A sum of squares for two coupled anharmonic coordinates

(a) A particle in two dimensions has H = −∇² + V with V = x⁴ + y⁴ + x²y/2 + x²/4 − 4xy + y²/2 (ħ²/2m = 1). E₀ is its lowest energy. Enclose E₀ between a sum of squares and a Gaussian.
(b) As in (a), with V = x⁴ + y⁴ + x²y/2 + x²/2 − 4xy + y²/2.
(c) As in (a), with V = x⁴ + y⁴ + x²y/2 + 2x² − 4xy + y²/2.

Bounds are rounded outwards (lower ones down, upper ones up). Gaps and percentages come from the rounded numbers as printed.

(a) For any real vector field W, H = ΣAᵢ†Aᵢ + U with Aᵢ = ∂ᵢ + Wᵢ and U = V + div W − |W|². So E₀ ≥ min U.

W = (x/2, y/2) has div W = 1 and |W|² = x²/4 + y²/4, so
  U = x⁴ + y⁴ + x²y/2 − 4xy + y²/4 + 1
    = (x² − y²/2 + y/4 − 1/2)² + (3/4)(y² + x/3 + y/6 − 5/6)² + (xy − y/4 − 5/4)² + (11/12)(x − 19y/22 + 5/22)² + (15/88)(y + 17/30)² − 689/480
and E₀ ≥ −689/480 > −1.44.

W = (5x/4 − 3y/4 + 1/4, −3x/4 + 5y/4 + 1/4) has div W = 5/2 and |W|² = 17x²/8 − 15xy/4 + 17y²/8 + x/4 + y/4 + 1/8, so
  U = x⁴ + y⁴ + x²y/2 − 15x²/8 − xy/4 − 13y²/8 − x/4 − y/4 + 19/8
    = (x² − y²/24 + 3y/16 − 47/48)² + (575/576)(y² + 36x/575 + 9y/1150 − 1031/1150)² + (1/12)(xy + 3x/4 − 3y/4 − 1)² + (3593/110400)(x + 521y/3593 − 714/3593)² + (2/3593)(y + 29/4)² + 1/2
and E₀ ≥ 1/2 = 0.5.

Upper bound. Let ψ² be Gaussian with covariance C = [[α, κ], [κ, β]] and mean (x₀, y₀), so that its kinetic energy is tr C⁻¹/4. Here ⟨V⟩ = x₀⁴ + 6x₀²α + 3α² + y₀⁴ + 6y₀²β + 3β² + x₀²y₀/2 + x₀κ + y₀α/2 + x₀²/4 + α/4 − 4x₀y₀ − 4κ + y₀²/2 + β/2. With α = 2/5, β = 2/5, κ = 1/5, x₀ = −1/5 and y₀ = −1/5, E₀ ≤ (5/6 + 5/6) + (361/625 + 361/625 − 21/250 + 11/100 − 24/25 + 11/50) = 15809/7500 < 2.11.

So 0.50 ≤ E₀ ≤ 2.11, a gap of 43% of the zero-point energy (3.74). Numerically (uncertified) E₀ ≈ 1.977. On the same scale the lower bounds −1.44 and 0.50 miss it by 91% and 39%, and the upper by 3.6%.

(b) W = (x/2, y/2) has div W = 1 and |W|² = x²/4 + y²/4, so
  U = x⁴ + y⁴ + x²y/2 + x²/4 − 4xy + y²/4 + 1
    = (x² − y²/2 + y/4 − 3/8)² + (3/4)(y² + y/6 − 13/12)² + (xy − 1)² + (x − y)² + (5/12)(y + 11/20)² − 367/320
and E₀ ≥ −367/320 > −1.15.

W = (5x/4 − 3y/4 + 1/8, −3x/4 + 5y/4 + 1/4) has div W = 5/2 and |W|² = 17x²/8 − 15xy/4 + 17y²/8 − x/16 + 7y/16 + 5/64, so
  U = x⁴ + y⁴ + x²y/2 − 13x²/8 − xy/4 − 13y²/8 + x/16 − 7y/16 + 155/64
    = (x² + y/4 − 15/16)² + (y² − 15/16)² + (1/4)(x − y/2 + 1/8)² + (1/8)(y + 1/4)² + 167/256
and E₀ ≥ 167/256 > 0.65.

Upper bound. Here ⟨V⟩ = x₀⁴ + 6x₀²α + 3α² + y₀⁴ + 6y₀²β + 3β² + x₀²y₀/2 + x₀κ + y₀α/2 + x₀²/2 + α/2 − 4x₀y₀ − 4κ + y₀²/2 + β/2. With α = 2/5, β = 2/5, κ = 1/5, x₀ = −1/5 and y₀ = −1/5, E₀ ≤ (5/6 + 5/6) + (361/625 + 361/625 − 21/250 + 11/50 − 24/25 + 11/50) = 8317/3750 < 2.22.

So 0.65 ≤ E₀ ≤ 2.22, a gap of 43% of the zero-point energy (3.61). Numerically (uncertified) E₀ ≈ 2.095. On the same scale the lower bounds −1.15 and 0.65 miss it by 90% and 40%, and the upper by 3.5%.

(c) W = (x/2, y/2) has div W = 1 and |W|² = x²/4 + y²/4, so
  U = x⁴ + y⁴ + x²y/2 + 7x²/4 − 4xy + y²/4 + 1
    = (x² − y²/2 − 1/8)² + (3/4)(y² + x/3 − 7/12)² + (xy + x/4 − y/4 − 3/4)² + (89/48)(x − 57y/89 + 16/89)² + (63/356)(y + 37/252)² + 415/4032
and E₀ ≥ 415/4032 > 0.102.

W = (3x/2 − 3y/4 + 1/16, −3x/4 + 9y/8 + 1/8) has div W = 21/8 and |W|² = 45x²/16 − 63xy/16 + 117y²/64 + 3y/16 + 5/256, so
  U = x⁴ + y⁴ + x²y/2 − 13x²/16 − xy/16 − 85y²/64 − 3y/16 + 667/256
    = (x² − y²/40 + y/4 − 67/160)² + (1599/1600)(y² + 10y/1599 − 4637/6396)² + (1/20)(xy − 3/8)² + (1/40)(x − y/2)² + (1597/51168)(y + 1583/3194)² + 48297/25552
and E₀ ≥ 48297/25552 > 1.890.

Upper bound. Here ⟨V⟩ = x₀⁴ + 6x₀²α + 3α² + y₀⁴ + 6y₀²β + 3β² + x₀²y₀/2 + x₀κ + y₀α/2 + 2x₀² + 2α − 4x₀y₀ − 4κ + y₀²/2 + β/2. With α = 5/16, β = 3/8, κ = 1/8, x₀ = −1/20 and y₀ = −1/16, E₀ ≤ (12/13 + 10/13) + (23813/80000 + 28225/65536 − 103/6400 + 63/100 − 41/80 + 97/512) < 2.712.

So 1.890 ≤ E₀ ≤ 2.712, a gap of 26% of the zero-point energy (3.16). Numerically (uncertified) E₀ ≈ 2.6653. On the same scale the lower bounds 0.102 and 1.890 miss it by 81% and 25%, and the upper by 1.5%.